What the relaxed density matrices get wrong

Example 1: fluorosilane with its Si–H3, Si–H4 and Si–H5 bonds stretched to 2.65 Å, in 6-31G

Fluorosilane (FH₃Si, SMILES F[SiH3]), with its Si–H3, Si–H4 and Si–H5 bonds stretched from 1.45 to 2.65 Å. Its nuclei are fixed at these points, in Å:
F 0 1.13 0
Si 0 −0.476 0
H3 1.279 −1.167 2.216
H4 1.279 −1.167 −2.216
H5 −2.558 −1.167 0
We keep 14 electrons in 22 localized RHF/6-31G orbitals, and freeze 12 core electrons. Filled in Hartree–Fock: 1 = sp(F), 2 = p(F), 3 = p′(F), 4 = σ(F–Si), 5 = s(Si), 6 = σ(H3–Si–H4), 7 = σ(H4–Si–H5). Empty: 8 = σ*(F–Si), 9 = s(Si) − s(H3) − s(H4) − s(H5), 10 = σ*(Si–H4), 11 = σ*(Si–H5). Outer (empty, and beyond the valence shells): 12–15 = s, px, py, pz on F; 16–19 = s, px, py, pz on Si; 20 = s on H3; 21 = s on H4; 22 = s on H5.

H is the Hamiltonian in these orbitals, defined by its integrals rounded to doubles, and E₀ is its lowest singlet energy, in this finite basis and not the continuum. Energies are in millihartree, measured from the Hartree–Fock energy, rounded to −389.66560 hartree. Hartree–Fock means the solution that our iterations reach, which need not be the lowest. Bounds are proved, rounding errors included, and other numbers are only computed. The bounds are rounded outwards, and the windows between them come from the printed numbers. A solve can stop short of its optimum, usually by under 0.1 millihartree, so two solves of the same program can differ slightly.

A lower bound L comes from a semidefinite program that writes H − L as a sum of squares, plus terms that vanish at this electron number and spin. The P, Q and G conditions supply the squares O†O in which O is a sum of terms a_p a_q (P), of terms a†_p a†_q (Q), or of terms a†_p a_q and a constant (G). The T2′ condition supplies (C + u)†(C + u) + (C + v)(C + v)†, whose three-body parts cancel. Here C is a sum of cubic terms a†_p a_q a_r, and u and v are sums of single annihilators. We use the doublet part of T2′, in which C has spin ½ and is a sum of terms E_pq a_r, where E_pq = a†_p↑ a_q↑ + a†_p↓ a_q↓. The dual program minimizes the energy over one- and two-electron density matrices that give the vanishing terms a zero mean and no allowed square a negative one. No real state need have these relaxed density matrices. A square's mean is a quadratic form in its coefficients, so each condition says that this form's matrix has no negative eigenvalue. To write it, we normal-order the terms with respect to Hartree–Fock, and count distinct products of spin-orbital operators as orthonormal.

An upper bound comes from a trial state, for which we try two or more choices of orbitals and starting point, suggested by a rough solve with T2′, and keep the most promising. Apart from the bound, we compute the state's second-order perturbation correction, from a random sample of its terms if there are too many to sum. After the rough solve, each solve starts near the trial state's density matrices or from an earlier solution, so a relaxed value that hardly affects the lower bound can stay too close to the trial state's.

A selected-CI trial state of about 2 million determinants in natural orbitals gives E₀ ≤ −336.4, and second-order perturbation theory would lower its energy by 1.3. In the tables of lower bounds, each row adds its own conditions to P, Q and G. Some rows restrict the index triples pqr of C, but not u and v. Occupied means filled in Hartree–Fock, and outer orbitals are the empty ones beyond the valence shells. Before the bound comes the lowest eigenvalue of the added matrix at the relaxed density matrices of P, Q and G, in thousandths. A negative eigenvalue is a violation, and any above −0.05 is shown as 0.
conditions | T2′ triples | lowest eigenvalue | E₀ ≥ | window
(a) P, Q and G alone | 0 | – | −391.6 | 55.2
(b) T2′ with a repeated index | 1408 | −43.5 | −386.0 | 49.6
(c) T2′ with no outer index | 1331 | −67.9 | −377.7 | 41.3
(d) T2′ in full | 10648 | −79.8 | −341.5 | 5.1

To see how each relaxation gets below the truth, we compare its density matrices with the trial state's, which are themselves only approximate. Write H as its Hartree–Fock energy plus the Fock operator and the repulsion, both normal-ordered with respect to Hartree–Fock. The class (pq|rs) holds the repulsion's terms that move one electron from q to p and another from s to r, and their adjoints, where f is a filled spin orbital and e an empty one. These are their means.
part of H | trial state | (a) | (b) | (c) | (d)
Fock operator | 481.7 | 558.6 | 558.5 | 561.2 | 504.3
(fe|fe), double excitations | −529.6 | −641.7 | −621.0 | −596.0 | −535.0
(fe|ef), exchange between a hole and a particle | 183.6 | 222.4 | 216.3 | 209.8 | 188.3
(ff|ee), attraction between a hole and a particle | −856.8 | −1208.3 | −1162.9 | −1092.6 | −892.7
(ff|ff), scattering of two holes | 234.7 | 380.6 | 355.0 | 322.1 | 242.7
(ee|ee), scattering of two particles | 239.3 | 390.6 | 369.4 | 333.8 | 250.8
(ff|fe), a hole making a particle–hole pair | −42.4 | −46.1 | −47.4 | −54.9 | −47.2
(ee|fe), a particle making a particle–hole pair | −47.0 | −47.5 | −54.0 | −61.0 | −52.8
total, before rounding | −336.5 | −391.5 | −386.1 | −377.7 | −341.5
A total can fall slightly below its proved lower bound, as the relaxed density matrices aren't fully converged.

The Fock operator charges for moving electrons. These are the changes in occupation from Hartree–Fock, in thousandths, for some of the orbitals.
orbital | trial state | (a) | (b) | (c) | (d)
1 sp(F) | −15 | −22 | −21 | −20 | −17
2 p(F) | −33 | −52 | −52 | −48 | −37
4 σ(F–Si) | −23 | −30 | −31 | −28 | −25
5 s(Si) | −82 | −117 | −119 | −99 | −92
6 σ(H3–Si–H4) | −443 | −430 | −435 | −468 | −451
8 σ*(F–Si) | 25 | 46 | 44 | 39 | 28
9 | 622 | 594 | 620 | 641 | 628
10 σ*(Si–H4) | 178 | 199 | 193 | 198 | 189
12 outer s(F) | 7 | 10 | 10 | 10 | 7
13 outer px(F) | 14 | 16 | 16 | 16 | 14
16 outer s(Si) | 6 | 10 | 10 | 13 | 7
17 outer px(Si) | 4.2 | 7.7 | 7.8 | 9.4 | 4.9
20 outer s(H3) | 2.7 | 3.0 | 3.1 | 3.6 | 2.9

Next we sort the amplitudes ⟨a†_a↑ a†_b↓ a_j↓ a_i↑⟩ of the double excitations by their size in the trial state. The entries are the sums of their squares, in thousandths.
size (leaving out those under 0.0003) | number | trial state | (a) | (b) | (c) | (d)
over 0.03 | 30 | 234 | 292 | 255 | 224 | 222
0.01 to 0.03 | 122 | 40.9 | 79.3 | 74.1 | 55.6 | 43.4
0.003 to 0.01 | 484 | 14.7 | 33.3 | 33.0 | 30.1 | 15.7
0.001 to 0.003 | 956 | 3.19 | 18.1 | 16.9 | 12.4 | 3.70
0.0003 to 0.001 | 1636 | 0.56 | 6.2 | 5.3 | 4.7 | 0.69

Last, in each class, some of the single means that P, Q and G get most wrong. Each is of a†_p↑ a†_r↓ a_s↓ a_q↑, normal-ordered and in thousandths, and comes after its coefficient (pq|rs) in H.

Double excitations:
p,q,r,s | (pq|rs) | trial state | (a) | (b) | (c) | (d)
5,11,5,11: s(Si), σ*(Si–H5), s(Si), σ*(Si–H5) | 47 | −57.3 | −108.1 | −90.7 | −67.3 | −59.6
5,9,6,10: s(Si), [s(Si) − s(H3) − s(H4) − s(H5)], σ(H3–Si–H4), σ*(Si–H4) | −39 | 50.4 | 76.6 | 65.5 | 53.0 | 52.3
6,11,7,10: σ(H3–Si–H4), σ*(Si–H5), σ(H4–Si–H5), σ*(Si–H4) | 9 | −2.2 | −29.4 | −30.8 | −10.8 | −8.5
8,5,8,5: σ*(F–Si), s(Si), σ*(F–Si), s(Si) | 45 | −45.5 | −87.7 | −70.6 | −60.1 | −47.9
10,5,10,5: σ*(Si–H4), s(Si), σ*(Si–H4), s(Si) | 48 | −60.6 | −107.6 | −94.4 | −70.2 | −62.6

Exchange between a hole and a particle:
p,q,r,s | (pq|rs) | trial state | (a) | (b) | (c) | (d)
3,10,11,2: p′(F), σ*(Si–H4), σ*(Si–H5), p(F) | −22 | −3.4 | −9.8 | −8.8 | −7.1 | −3.9
6,11,9,6: σ(H3–Si–H4), σ*(Si–H5), [s(Si) − s(H3) − s(H4) − s(H5)], σ(H3–Si–H4) | −36 | 7.7 | 1.1 | 6.5 | 7.8 | 7.2
7,10,9,6: σ(H4–Si–H5), σ*(Si–H4), [s(Si) − s(H3) − s(H4) − s(H5)], σ(H3–Si–H4) | −34 | 7.3 | 0.7 | 2.9 | 7.2 | 6.6
7,9,11,7: σ(H4–Si–H5), [s(Si) − s(H3) − s(H4) − s(H5)], σ*(Si–H5), σ(H4–Si–H5) | 39 | −8.0 | −1.6 | −7.2 | −8.1 | −7.6

Attraction between a hole and a particle:
p,q,r,s | (pq|rs) | trial state | (a) | (b) | (c) | (d)
5,5,10,10: s(Si), s(Si), σ*(Si–H4), σ*(Si–H4) | 315 | −14.2 | −39.0 | −32.3 | −19.8 | −15.9
11,11,5,5: σ*(Si–H5), σ*(Si–H5), s(Si), s(Si) | 312 | −12.3 | −37.6 | −29.6 | −18.1 | −14.2

Scattering of two holes:
p,q,r,s | (pq|rs) | trial state | (a) | (b) | (c) | (d)
3,3,5,5: p′(F), p′(F), s(Si), s(Si) | 235 | 0.8 | 10.0 | 6.9 | 4.7 | 1.3
5,5,5,5: s(Si), s(Si), s(Si), s(Si) | 367 | 16.1 | 44.2 | 35.9 | 25.9 | 18.1
5,5,6,6: s(Si), s(Si), σ(H3–Si–H4), σ(H3–Si–H4) | 249 | 13.2 | 31.2 | 28.1 | 20.0 | 15.7
6,7,6,7: σ(H3–Si–H4), σ(H4–Si–H5), σ(H3–Si–H4), σ(H4–Si–H5) | 42 | 58.0 | 67.7 | 57.3 | 47.7 | 51.6

Scattering of two particles:
p,q,r,s | (pq|rs) | trial state | (a) | (b) | (c) | (d)
10,10,10,10: σ*(Si–H4), σ*(Si–H4), σ*(Si–H4), σ*(Si–H4) | 322 | 31.1 | 49.3 | 47.5 | 38.0 | 34.2
10,10,11,11: σ*(Si–H4), σ*(Si–H4), σ*(Si–H5), σ*(Si–H5) | 276 | 14.4 | 39.3 | 31.3 | 18.6 | 15.6
11,11,11,11: σ*(Si–H5), σ*(Si–H5), σ*(Si–H5), σ*(Si–H5) | 323 | 31.4 | 49.8 | 46.0 | 38.4 | 34.5

A hole making a particle–hole pair:
p,q,r,s | (pq|rs) | trial state | (a) | (b) | (c) | (d)
6,6,10,6: σ(H3–Si–H4), σ(H3–Si–H4), σ*(Si–H4), σ(H3–Si–H4) | 28 | −10.3 | −4.4 | −4.7 | −8.7 | −10.2
7,11,7,7: σ(H4–Si–H5), σ*(Si–H5), σ(H4–Si–H5), σ(H4–Si–H5) | 30 | −11.0 | −5.0 | −5.1 | −9.5 | −10.9

A particle making a particle–hole pair:
p,q,r,s | (pq|rs) | trial state | (a) | (b) | (c) | (d)
6,9,10,9: σ(H3–Si–H4), [s(Si) − s(H3) − s(H4) − s(H5)], σ*(Si–H4), [s(Si) − s(H3) − s(H4) − s(H5)] | 64 | −13.5 | −2.8 | −6.4 | −13.5 | −12.5
10,3,9,9: σ*(Si–H4), p′(F), [s(Si) − s(H3) − s(H4) − s(H5)], [s(Si) − s(H3) − s(H4) − s(H5)] | 10 | 5.9 | 15.5 | 9.8 | 8.9 | 6.1

With P, Q and G alone, 7 of the 22 errors here that have a nonzero coefficient lower the energy. Over whole classes, that relaxation's errors are 76.9 in the Fock operator, −112.1 in the double excitations, 38.8 in the exchange, −351.5 + 145.9 + 151.3 = −54.3 in the attraction and scattering together, and −3.7 − 0.5 = −4.2 in the last two classes.

Example 2: [H···H···SiH₃]⁺ with H1 0.89 Å from H2 and 1.86 Å from Si (singlet), in 6-31G

The definitions and methods carry over from above, with every symbol now referring to this example.

The reacting complex [H···H···SiH₃]⁺, with H1 0.89 Å from H2 and 1.86 Å from Si, in a straight line. Its nuclei are fixed at these points, in Å:
H1 0 −1.694 0
H2 0 −2.584 0
Si 0 0.166 0
H4 −0.689 0.653 −1.193
H5 −0.689 0.653 1.193
H6 1.377 0.653 0
We keep 8 electrons in 18 localized RHF/6-31G orbitals, and freeze 10 core electrons. Filled in Hartree–Fock: 1 = σ(H1–H2), 2 = σ(Si–H4), 3 = σ(Si–H5), 4 = σ(Si–H6). Empty: 5 = σ*(H1–H2), 6 = py(Si), 7 = σ*(Si–H4), 8 = σ*(Si–H5), 9 = σ*(Si–H6). Outer (empty, and beyond the valence shells): 10 = s on H1; 11 = s on H2; 12–15 = s, px, py, pz on Si; 16 = s on H4; 17 = s on H5; 18 = s on H6.

Energies are in millihartree, measured from the Hartree–Fock energy, rounded to −291.37833 hartree.

The T1 condition supplies C†C + CC† with C a sum of terms a_p a_q a_r. For a singlet, T1 and T2′ each split by the spin of C, into a doublet and a quartet part. The quartet part of T2′ has no u or v, so it is plain T2.

A selected-CI trial state of about 400,000 determinants in localized orbitals gives E₀ ≤ −97.7, and second-order perturbation theory would lower its energy by less than 0.01. In the tables of lower bounds, each row adds its own conditions to P, Q and G. T2′ there means its doublet part.
conditions | T2′ triples | lowest eigenvalue | E₀ ≥ | window
(a) P, Q and G alone | 0 | – | −115.4 | 17.7
(b) T1 | – | −11.0 | −107.8 | 10.1
(c) T2′ with p empty and q and r occupied, or the reverse | 1008 | −15.6 | −108.0 | 10.3
(d) T2′ with no outer index | 729 | −21.6 | −105.9 | 8.2
(e) T2′ in full | 5832 | −26.4 | −98.3 | 0.6

part of H | trial state | (a) | (b) | (c) | (d) | (e)
Fock operator | 142.7 | 179.3 | 163.0 | 174.8 | 160.5 | 144.7
(fe|fe), double excitations | −190.7 | −225.0 | −210.7 | −209.1 | −206.9 | −191.6
(fe|ef), exchange between a hole and a particle | 22.5 | 31.4 | 27.0 | 29.9 | 26.2 | 22.7
(ff|ee), attraction between a hole and a particle | −151.4 | −296.4 | −233.7 | −275.8 | −202.2 | −154.3
(ff|ff), scattering of two holes | 40.4 | 99.9 | 77.3 | 91.2 | 60.0 | 41.0
(ee|ee), scattering of two particles | 43.6 | 105.0 | 77.0 | 96.1 | 63.5 | 44.3
(ff|fe), a hole making a particle–hole pair | −1.3 | −4.6 | −3.8 | −7.7 | −2.7 | −1.4
(ee|fe), a particle making a particle–hole pair | −3.5 | −4.8 | −3.8 | −7.3 | −4.4 | −3.7
total, before rounding | −97.8 | −115.4 | −107.8 | −108.0 | −105.9 | −98.3

These are the changes in occupation from Hartree–Fock, in thousandths, for some of the orbitals.
orbital | trial state | (a) | (b) | (c) | (d) | (e)
1 σ(H1–H2) | −43 | −48 | −47 | −50 | −45 | −44
2 σ(Si–H4) | −35 | −49 | −43 | −47 | −42 | −36
5 σ*(H1–H2) | 32 | 36 | 34 | 37 | 33 | 33
6 py(Si) | 17 | 31 | 24 | 31 | 22 | 17
7 σ*(Si–H4) | 28 | 35 | 31 | 34 | 30 | 28
10 outer s(H1) | 2.1 | 2.1 | 2.5 | 2.2 | 2.6 | 2.1
12 outer s(Si) | 1.5 | 2.1 | 2.4 | 1.9 | 2.5 | 1.5
13 outer px(Si) | 2.9 | 4.3 | 4.5 | 3.9 | 4.9 | 3.0

Next we sort the amplitudes ⟨a†_a↑ a†_b↓ a_j↓ a_i↑⟩ of the double excitations by their size in the trial state.
size (leaving out those under 0.0003) | number | trial state | (a) | (b) | (c) | (d) | (e)
over 0.03 | 5 | 46.1 | 55.9 | 50.6 | 51.8 | 47.8 | 46.3
0.01 to 0.03 | 39 | 10.1 | 14.9 | 12.5 | 14.9 | 12.2 | 10.3
0.003 to 0.01 | 287 | 9.14 | 29.7 | 15.7 | 14.5 | 14.6 | 9.37
0.001 to 0.003 | 655 | 2.25 | 10.5 | 5.24 | 4.02 | 5.28 | 2.34
0.0003 to 0.001 | 898 | 0.27 | 3.9 | 1.5 | 0.67 | 1.5 | 0.29

Last, in each class, some of the single means that P, Q and G get most wrong.

Double excitations:
p,q,r,s | (pq|rs) | trial state | (a) | (b) | (c) | (d) | (e)
1,6,1,6: σ(H1–H2), py(Si), σ(H1–H2), py(Si) | 47 | −41.9 | −58.6 | −48.8 | −55.6 | −49.3 | −42.4
1,7,2,6: σ(H1–H2), σ*(Si–H4), σ(Si–H4), py(Si) | −4 | 4.8 | 16.8 | 10.5 | 8.3 | 7.3 | 5.2
1,9,2,8: σ(H1–H2), σ*(Si–H6), σ(Si–H4), σ*(Si–H5) | −3 | 1.8 | 19.6 | 7.8 | 2.5 | 2.3 | 2.0
2,6,3,6: σ(Si–H4), py(Si), σ(Si–H5), py(Si) | 13 | −11.9 | −22.8 | −15.5 | −11.8 | −13.1 | −12.1
2,8,4,7: σ(Si–H4), σ*(Si–H5), σ(Si–H6), σ*(Si–H4) | −5 | 5.9 | 19.1 | 11.3 | 8.4 | 7.3 | 6.0
3,6,3,6: σ(Si–H5), py(Si), σ(Si–H5), py(Si) | 27 | −22.6 | −35.4 | −29.6 | −40.3 | −28.5 | −23.1
3,7,3,9: σ(Si–H5), σ*(Si–H4), σ(Si–H5), σ*(Si–H6) | −10 | 5.7 | 24.3 | 7.5 | 11.1 | 8.2 | 6.0
3,7,4,6: σ(Si–H5), σ*(Si–H4), σ(Si–H6), py(Si) | 5 | −4.8 | −13.2 | −7.3 | −6.0 | −4.3 | −4.9
4,9,4,9: σ(Si–H6), σ*(Si–H6), σ(Si–H6), σ*(Si–H6) | 130 | −101.2 | −112.7 | −106.9 | −107.3 | −102.7 | −101.4

Exchange between a hole and a particle:
p,q,r,s | (pq|rs) | trial state | (a) | (b) | (c) | (d) | (e)
1,5,6,2: σ(H1–H2), σ*(H1–H2), py(Si), σ(Si–H4) | −7 | −1.3 | −2.2 | −1.9 | −1.9 | −1.5 | −1.3
1,6,8,3: σ(H1–H2), py(Si), σ*(Si–H5), σ(Si–H5) | −8 | −0.5 | 0.3 | −0.2 | −0.1 | −0.4 | −0.4
2,7,6,4: σ(Si–H4), σ*(Si–H4), py(Si), σ(Si–H6) | −4 | −0.5 | −1.3 | −0.9 | −1.0 | −0.8 | −0.5
2,7,8,4: σ(Si–H4), σ*(Si–H4), σ*(Si–H5), σ(Si–H6) | 1 | 0.8 | 1.8 | 1.4 | 1.6 | 1.0 | 0.8

Attraction between a hole and a particle:
p,q,r,s | (pq|rs) | trial state | (a) | (b) | (c) | (d) | (e)
1,1,6,6: σ(H1–H2), σ(H1–H2), py(Si), py(Si) | 309 | −3.5 | −8.8 | −5.6 | −8.3 | −5.4 | −3.6
1,1,8,8: σ(H1–H2), σ(H1–H2), σ*(Si–H5), σ*(Si–H5) | 219 | −0.5 | −5.8 | −3.5 | −6.1 | −1.5 | −0.5
2,2,6,6: σ(Si–H4), σ(Si–H4), py(Si), py(Si) | 331 | −1.6 | −7.3 | −5.1 | −6.3 | −3.7 | −1.7
4,4,7,7: σ(Si–H6), σ(Si–H6), σ*(Si–H4), σ*(Si–H4) | 293 | −0.8 | −7.5 | −3.5 | −5.9 | −2.2 | −0.9

Scattering of two holes:
p,q,r,s | (pq|rs) | trial state | (a) | (b) | (c) | (d) | (e)
1,1,2,2: σ(H1–H2), σ(H1–H2), σ(Si–H4), σ(Si–H4) | 210 | 0.7 | 8.5 | 5.6 | 8.8 | 3.3 | 0.8
3,3,3,3: σ(Si–H5), σ(Si–H5), σ(Si–H5), σ(Si–H5) | 563 | 14.0 | 20.6 | 18.1 | 19.0 | 15.6 | 13.9
3,3,4,4: σ(Si–H5), σ(Si–H5), σ(Si–H6), σ(Si–H6) | 285 | 1.5 | 9.5 | 6.5 | 7.9 | 4.5 | 1.7

Scattering of two particles:
p,q,r,s | (pq|rs) | trial state | (a) | (b) | (c) | (d) | (e)
6,6,6,6: py(Si), py(Si), py(Si), py(Si) | 383 | 4.4 | 11.0 | 7.4 | 10.3 | 7.1 | 4.7
7,7,8,8: σ*(Si–H4), σ*(Si–H4), σ*(Si–H5), σ*(Si–H5) | 295 | 0.6 | 6.6 | 1.8 | 4.8 | 1.3 | 0.6

A hole making a particle–hole pair:
p,q,r,s | (pq|rs) | trial state | (a) | (b) | (c) | (d) | (e)
1,1,1,6: σ(H1–H2), σ(H1–H2), σ(H1–H2), py(Si) | 91 | 0.4 | −0.8 | 0.1 | −1.5 | −0.1 | 0.4
2,5,4,3: σ(Si–H4), σ*(H1–H2), σ(Si–H6), σ(Si–H5) | 1 | 0.0 | 1.1 | 0.0 | −0.2 | 0.2 | 0.0
3,3,3,8: σ(Si–H5), σ(Si–H5), σ(Si–H5), σ*(Si–H5) | −79 | 0.7 | 1.6 | 1.1 | 2.1 | 1.2 | 0.8
4,4,4,9: σ(Si–H6), σ(Si–H6), σ(Si–H6), σ*(Si–H6) | −79 | 0.7 | 1.6 | 1.1 | 2.1 | 1.2 | 0.8

A particle making a particle–hole pair:
p,q,r,s | (pq|rs) | trial state | (a) | (b) | (c) | (d) | (e)
1,6,6,6: σ(H1–H2), py(Si), py(Si), py(Si) | −24 | 0.1 | 1.1 | 0.2 | 1.0 | 0.4 | 0.1
1,6,6,9: σ(H1–H2), py(Si), py(Si), σ*(Si–H6) | −2 | −0.1 | −0.8 | −0.1 | −1.0 | −0.1 | −0.1
4,7,6,8: σ(Si–H6), σ*(Si–H4), py(Si), σ*(Si–H5) | 7 | −0.1 | −1.0 | −0.3 | −1.3 | −0.1 | −0.1

With P, Q and G alone, 19 of the 29 errors here that have a nonzero coefficient lower the energy. Over whole classes, that relaxation's errors are 36.6 in the Fock operator, −34.3 in the double excitations, 8.9 in the exchange, −145.0 + 59.5 + 61.4 = −24.1 in the attraction and scattering together, and −3.3 − 1.3 = −4.6 in the last two classes.